Do 3dπ and 4fσ cross in OLi¹⁰⁺?

An electron in ℝ³ has H = −½Δ − 8/r_A − 3/r_B in atomic units, with A and B fixed R apart. In ξ = (r_A+r_B)/R and η = (r_B−r_A)/R, the level 3dπ has axial angular momentum m = 1, no node in ξ and one node in η, and 4fσ has m = 0, no node in ξ and 3 nodes in η (the names are those of the united atom). Are their energies E(R) ever equal?

Bounds are rounded outwards (lower ones down, upper ones up). The column "apart by at least" and the percentage come from the printed bounds.

3dπ starts from charge 11's 3d as −121/18 − 1.024R². 2pπ and 3dπ never cross, so at large R they end at −8 (n = 2 on A) and −32/9 (n = 3 on A), 3dπ with parabolic numbers n₁ = 0, n₂ = 1. There it is about −32/9 − 3/R − 27/(16R²).
4fσ starts from charge 11's 4f as −121/32 − 0.2881R². 1sσ, 2pσ, 3dσ and 4fσ never cross, so at large R they end at −32 (n = 1 on A), −8 (n = 2 on A), −9/2 (n = 1 on B) and −32/9 (n = 3 on A), 4fσ with parabolic numbers n₁ = 0, n₂ = 2. There it is about −32/9 − 3/R − 27/(8R²).
These series put 3dπ lower at small R and 4fσ lower at large R.

With E = −2p²/R², 2r_Ar_B(H−E) is the sum of X = −∂(ξ²−1)∂ + m²/(ξ²−1) + p²(ξ²−1) − 11Rξ on ξ > 1 and Y = −∂(1−η²)∂ + m²/(1−η²) + p²(1−η²) − 5Rη on |η| < 1. 3dπ pairs X's lowest eigenvalue α with Y's second β, and 4fσ the lowest with the fourth. As α + β grows with p and vanishes at the level, a level is above a trial energy exactly when its α + β > 0 there. On Laguerre and Legendre series, X and Y are diagonal plus a sum of squares. Dropping the squares beyond a cut gives exact floors under α and β, and zeroing the coefficients beyond it gives ceilings.
At R = 1.5 and p = 2.5, 3dπ has α ≤ −11.7 and β ≤ 10.6, so α + β ≤ −1.1; 4fσ has α ≥ −14.5 and β ≥ 15.6, so α + β ≥ 1.1. So 3dπ < −2(2.5/1.5)² < 4fσ.
At R = 2.5 and p = 4, 3dπ has α ≥ −16.9 and β ≥ 17.2, so α + β ≥ 0.3; 4fσ has α ≤ −22.3 and β ≤ 21.8, so α + β ≤ −0.5. So 4fσ < −2(4/2.5)² < 3dπ.
Hence they cross between 1.5 and 2.5. At 2.5, cuts at N Laguerre and L Legendre terms give:
N | L | 4fσ | 3dπ | apart by at least | time
2 | 5 | [−8.80, −4.82] | [−5.71, −4.96] | overlap | 20 ms
2 | 7 | [−5.60, −5.28] | [−5.06, −5.02] | 0.22 | 20 ms
2 | 9 | [−5.343, −5.318] | [−5.038, −5.030] | 0.28 | 20 ms
3 | 11 | [−5.322, −5.321] | [−5.032, −5.031] | 0.289 | 10 ms

Bisecting [1.5, 2.5], with cuts that enclose each level to 1/30 of their difference before rounding:
R | 3dπ | 4fσ | lower | N, L (each the larger of the two levels')
2 | [−5.46, −5.45] | [−5.33, −5.32] | 3dπ | 3, 9
2.2 | [−5.27, −5.26] | [−5.38, −5.36] | 4fσ | 3, 9
2.1 | [−5.35640, −5.35639] | [−5.35668, −5.35666] | 4fσ | 4, 11
2.05 | [−5.404, −5.403] | [−5.346, −5.344] | 3dπ | 3, 9
2.08 | [−5.376, −5.375] | [−5.353, −5.352] | 3dπ | 3, 10
2.09 | [−5.367, −5.365] | [−5.355, −5.354] | 3dπ | 3, 10
2.095 | [−5.3611, −5.3610] | [−5.3558, −5.3556] | 3dπ | 3, 10
A crossing lies in [2.095, 2.1], a range of 0.24%. The product RE falls as R grows, by the virial theorem, so the energy there is between 2.1×(−5.3564)/2.095 ≥ −5.370 and 2.095×(−5.361)/2.1 ≤ −5.348, using long cuts for 3dπ's floor at 2.1 and its ceiling at 2.095.

There, uncertified, 3dπ has kinetic energy 3.40, ⟨ξ⟩ = 1.38 and ⟨η⟩ = 0.13 in its eigenfunctions of X and Y, and 4fσ has 5.78, 1.22 and −0.10, so the slopes differ by 2.38/2.10 ≈ 1.1.

Since RE falls, on a stretch [x, y] the difference 3dπ − 4fσ is at least (y × 3dπ's floor at y − x × 4fσ's ceiling at x)/y:
on [4.87, 5], (4.87×4.36 − 5×4.23)/5 ≥ 0.0166;
on [4.73, 4.87], (4.73×4.39 − 4.87×4.25)/4.87 ≥ 0.0137;
on [4.58, 4.73], (4.58×4.43 − 4.73×4.27)/4.73 ≥ 0.0195;
on [4.42, 4.58], (4.42×4.47 − 4.58×4.29)/4.58 ≥ 0.0238;
on [4.25, 4.42], (4.25×4.52 − 4.42×4.32)/4.42 ≥ 0.0261;
on [4.06, 4.25], (4.06×4.59 − 4.25×4.36)/4.25 ≥ 0.0248;
on [3.86, 4.06], (3.86×4.67 − 4.06×4.4)/4.06 ≥ 0.0399;
on [2.5, 2.67], (2.5×5.32 − 2.67×4.93)/2.67 ≥ 0.0512.
With 5 more such stretches, not shown, that excludes a crossing from 2.5 to 5.